Bottom of the lowest band, from local energies, in an oblique lattice with plane group p2

A particle in the infinite continuum has H = −∇² + V, where

V = −0.5 C₁ − 0.2 C₂ + 0.3 C₃
C₁ = cos x
C₂ = cos y
C₃ = cos(x − y)

The coordinates are the phases bᵢ·r of the cell's reciprocal basis, so ∇² = ∂x² + 0.5∂x∂y + 2∂y², with energies in units of ħ²b₁²/2m. Reciprocal vectors G = (h, j) have integer entries, and |G|² = h² + 0.5hj + 2j². Bound the least energy E₀, which is measured from V's mean.

Bounds are rounded outwards (lower ones down, upper ones up). Percentages come from the printed numbers.

Term by term V ≥ −(0.5×1 + 0.2×1 + 0.3×1) = −1, and subdividing the cell proves V ≥ v = −0.602. To improve on E₀ ≥ −0.602, write H = (∇ + ∇S)†·(∇ + ∇S) + ε, with S real and periodic. Here ε = V + ∇²S − |∇S|² is the local energy of exp(−S). The first term is nonnegative and annihilates exp(−S), so min ε ≤ E₀ ≤ max ε (Barta).

Build S from C₁, C₂ and C₃. Each symmetrized wave C below has −∇²C = tC, so its coefficient in ∇Cᵢ·∇Cⱼ is that in CᵢCⱼ times (tᵢ + tⱼ − t)/2.

wave | t | size at most
C₁ | 1 | 1
C₂ | 2 | 1
C₃ | 2.5 | 1
C₄ = cos(x + y) | 3.5 | 1
C₅ = cos 2x | 4 | 1
C₆ = cos(2x − y) | 5 | 1
C₇ = cos(x − 2y) | 8 | 1
C₈ = cos 2y | 8 | 1
C₉ = cos(2x − 2y) | 10 | 1

C₁² = 1/2 + (1/2) C₅, so |∇C₁|² = 1/2 − (1/2) C₅
C₁C₂ = (1/2) C₃ + (1/2) C₄, so ∇C₁·∇C₂ = (1/8) C₃ − (1/8) C₄
C₁C₃ = (1/2) C₂ + (1/2) C₆, so ∇C₁·∇C₃ = (3/8) C₂ − (3/8) C₆
C₂² = 1/2 + (1/2) C₈, so |∇C₂|² = 1 − C₈
C₂C₃ = (1/2) C₁ + (1/2) C₇, so ∇C₂·∇C₃ = (7/8) C₁ − (7/8) C₇
C₃² = 1/2 + (1/2) C₉, so |∇C₃|² = 5/4 − (5/4) C₉

For S = s₁C₁ + s₂C₂ + s₃C₃, ε has mean −0.5 s₁² − s₂² − 1.25 s₃², and its terms include C₁ times −0.5 − s₁ − 1.75 s₂s₃, C₂ times −0.2 − 2 s₂ − 0.75 s₁s₃ and C₃ times 0.3 − 2.5 s₃ − 0.25 s₁s₂.

The coefficients −0.5, −0.1 and 0.12 would make ∇²S cancel V. Tuned for a term-by-term estimate, S = −0.46 C₁ − 0.08 C₂ + 0.11 C₃ gives
ε = −0.127325 − 0.0246 C₁ − 0.00205 C₂ + 0.0158 C₃ + 0.0092 C₄ + 0.1058 C₅ − 0.03795 C₆ − 0.0154 C₇ + 0.0064 C₈ + 0.015125 C₉.
The waves add up to at most 0.2324 in size, so E₀ ≥ −0.360.

Tuned for the true minimum, S = −0.34 C₁ − 0.069 C₂ + 0.1 C₃ gives
ε = −0.075061 − 0.147925 C₁ − 0.0365 C₂ + 0.044135 C₃ + 0.005865 C₄ + 0.0578 C₅ − 0.0255 C₆ − 0.012075 C₇ + 0.004761 C₈ + 0.0125 C₉.
Subdivision proves −0.189 ≤ ε ≤ 0.28 everywhere.

Since min ε is concave in S, it can be maximized numerically, and then proved by subdivision. The listed waves join S in order of their terms' sizes in the last ε above. The shortfall is measured from the upper end of −0.1286940 ≤ E₀ ≤ −0.1286939, which Ritz's method and a Schur complement give in 468 fully symmetric functions (the ground state is positive, so it has that symmetry).

waves in S | rounded coefficients of C₁, C₂, C₃ | E₀ ≥ | relative shortfall | time
C₁, C₂ and C₃ | −0.35, −0.069, 0.10 | −0.188 | 46% | 30 ms
+ C₅, C₆ | −0.42, −0.074, 0.11 | −0.152 | 18% | 43 ms
+ C₄, C₇, C₈, C₉ | −0.43, −0.076, 0.11 | −0.142 | 10% | 37 ms
+ 9 more from the previous row's ε | −0.46, −0.079, 0.11 | −0.1298 | 0.86% | 0.1 s
+ 18 more from the previous row's ε | −0.46, −0.079, 0.11 | −0.128733 | 0.030% | 0.3 s

The dual of the first row minimizes the energy over densities subject only to the uncertainty relation ⟨−∇²⟩ ≥ (1/4) ⟨C₁⟩²/⟨1/2 − (1/2) C₅⟩ and those for other mixtures of C₁, C₂ and C₃. These means are uncertified:

mean of | relaxed density | ground state
C₁ | 0.50 | 0.40
C₂ | −0.006 | 0.033
C₃ | −0.14 | −0.08
−∇² | 0.10 | 0.10

Second-order perturbation theory gives −0.5²×(1/2)/1 − 0.2²×(1/2)/2 − 0.3²×(1/2)/2.5 ≈ −0.1530, which is provably too low, by about 19% of |E₀|.